Handy–Bessis bounds for the potential 0.5/r⁶ − 0.5r + r³ (three dimensions, ℓ = 0)

A particle in three dimensions has H = p² + V(r), with V = 0.5/r⁶ − 0.5r + r³ and ħ = 2m = 1. Its angular momentum is ℓ = 0. Bound the lowest level of this sector, E₀.

Bounds, including derived ones, are rounded outwards (lower ones down, upper ones up). Widths and widening factors come from the printed numbers.

The reduced radial function u obeys −u″ + Uu = Eu, with U = V, and vanishes at the origin faster than any power. The lowest state has no node, so μₜ = ∫rᵗu dr are the moments of a positive measure. For a test function h, (H − E)h = R with
  R = −h″ + (r³ − 0.5r + 0.5r⁻⁶ − E)h.
At E = E₀, ∫Ru dr = 0. Taking h = rᵗ for any integer t gives
  μₜ₊₃ − 0.5μₜ₊₁ − Eμₜ − t(t − 1)μₜ₋₂ + 0.5μₜ₋₆ = 0
With μ₀ = 1, in terms of E, μ₁, μ₋₁, μ₂, μ₋₂, μ₃, μ₋₃, μ₄ and μ₋₄,
  μ₋₆ = 2E + μ₁ − 2μ₃
  μ₋₇ = 1 + 2Eμ₋₁ − 2μ₂ + 4μ₋₃
  μ₋₅ = 2Eμ₁ + μ₂ − 2μ₄
  μ₋₈ = −2μ₁ + μ₋₁ + 2Eμ₋₂ + 12μ₋₄

Their Hankel matrix must be positive, also when weighted by r. Where that fails, some h has R > 0, which the integral above forbids at E₀. At E = 3.7,
  h = r³ − 6r² + 10.6r − 4.23 + 0.2r⁻²
  h″ = 6r − 12 + 1.2r⁻⁴
  R = r⁶ − 6r⁵ + 10.1r⁴ − 4.93r³ + 16.9r² − 42.905r + 27.651 − 0.1r⁻¹ − 0.74r⁻² + 0.5r⁻³ − 4.2r⁻⁴ + 5.3r⁻⁵ − 2.115r⁻⁶ + 0.1r⁻⁸
R is positive for r > 0, with minimum 0.090 at r ≈ 1.19. As h > 0 too, the local energy E + R/h exceeds E, and E₀ > 3.7 (Barta).
At E = 6.5,
  h = r⁴ − 10r³ + 37r² − 60.3r + 41.42 − 12.05r⁻¹ + r⁻² + 0.1r⁻³
  h″ = 12r² − 60r + 74 − 24.1r⁻³ + 6r⁻⁴ + 1.2r⁻⁵
  R = r⁷ − 10r⁶ + 36.5r⁵ − 61.8r⁴ + 87.92r³ − 234.4r² + 432.24r − 337.105 + 77.825r⁻¹ − 6.05r⁻² + 18.45r⁻³ + 12.5r⁻⁴ − 31.35r⁻⁵ + 20.71r⁻⁶ − 6.025r⁻⁷ + 0.5r⁻⁸ + 0.05r⁻⁹
R is positive for r > 0, with minimum 0.093 at r ≈ 2.04. Here h changes sign at r ≈ 0.511 and 2.45. Kept only where h < 0, so that hR < 0, the test function is a trial state of energy below E, so E₀ < 6.5.
The table has the best bounds found as more moments are used, each with an exactly checked h. Diagonalization guides the search for E. The interval's width is relative to the first excitation energy in this sector, E₁ − E₀ ≈ 7.40.

moments | matrix size | E₀ | width | seconds
r⁻⁶ to r⁴ | 6 | ≥ 0.9 | — | 0.04
r⁻⁷ to r⁵ | 7 | ≥ 0.9 | — | 0.05
r⁻⁸ to r⁶ | 8 | ≥ 4.1 | — | 0.06
r⁻⁹ to r⁷ | 9 | [4.4, 6.1] | 0.23 | 0.07
r⁻¹¹ to r⁹ | 11 | [4.97, 5.29] | 0.043 | 0.1
r⁻¹³ to r¹¹ | 13 | [5.006, 5.036] | 0.0041 | 0.2
r⁻¹⁵ to r¹³ | 15 | [5.0240, 5.0272] | 4.3×10⁻⁴ | 0.3
r⁻¹⁷ to r¹⁵ | 17 | [5.02607, 5.02655] | 6.5×10⁻⁵ | 0.4
r⁻²¹ to r¹⁹ | 21 | [5.0261526, 5.0261569] | 5.8×10⁻⁷ | 0.8

With moments from r⁻¹¹ to r⁹: leaving out the matrix weighted by r widens the interval to [3.4, 5.36], by a factor of 6.1.

Let E* be the lowest level for ℓ = 1. With test functions h,
  R = −h″ + (r³ − 0.5r + 2r⁻² + 0.5r⁻⁶ − E)h
  μₜ₊₃ − 0.5μₜ₊₁ − Eμₜ − (t + 1)(t − 2)μₜ₋₂ + 0.5μₜ₋₆ = 0
  μ₋₆ = 2E + μ₁ − 4μ₋₂ − 2μ₃
  μ₋₇ = 1 + 2Eμ₋₁ − 2μ₂
  μ₋₅ = 2Eμ₁ − 4μ₋₁ + μ₂ − 2μ₄
At E = 5,
  h = r³ − 6r² + 10.6r − 4.2 − 0.2r⁻¹ + 0.3r⁻²
  h″ = 6r − 12 − 0.4r⁻³ + 1.8r⁻⁴
  R = r⁶ − 6r⁵ + 10.1r⁴ − 6.2r³ + 24.5r² − 54.6r + 21.1 + 22.05r⁻¹ − 9.9r⁻² + 0.5r⁻³ − 4.2r⁻⁴ + 5.3r⁻⁵ − 2.1r⁻⁶ − 0.1r⁻⁷ + 0.15r⁻⁸
R is positive for r > 0, with minimum 0.15 at r ≈ 1.32. Also h > 0, so E* > 5.
At E = 9,
  h = r⁴ − 10r³ + 37.5r² − 62.4r + 43.44 − 12.1r⁻¹ + 0.6r⁻² + 0.2r⁻³
  h″ = 12r² − 60r + 75 − 24.2r⁻³ + 3.6r⁻⁴ + 2.4r⁻⁵
  R = r⁷ − 10r⁶ + 37r⁵ − 66.4r⁴ + 114.69r³ − 328.4r² + 580.48r − 384.71 − 16.2r⁻¹ + 81.88r⁻² − 6.8r⁻³ + 16.35r⁻⁴ − 33.2r⁻⁵ + 21.72r⁻⁶ − 6.05r⁻⁷ + 0.3r⁻⁸ + 0.1r⁻⁹
R is positive for r > 0, with minimum 0.091 at r ≈ 2.30. Here h changes sign at r ≈ 0.572 and 2.55, so E* < 9.
Moments from r⁻²¹ to r¹⁹ put E* in [6.3829376, 6.3829446], and E* − E₀ in [1.3567807, 1.3567920].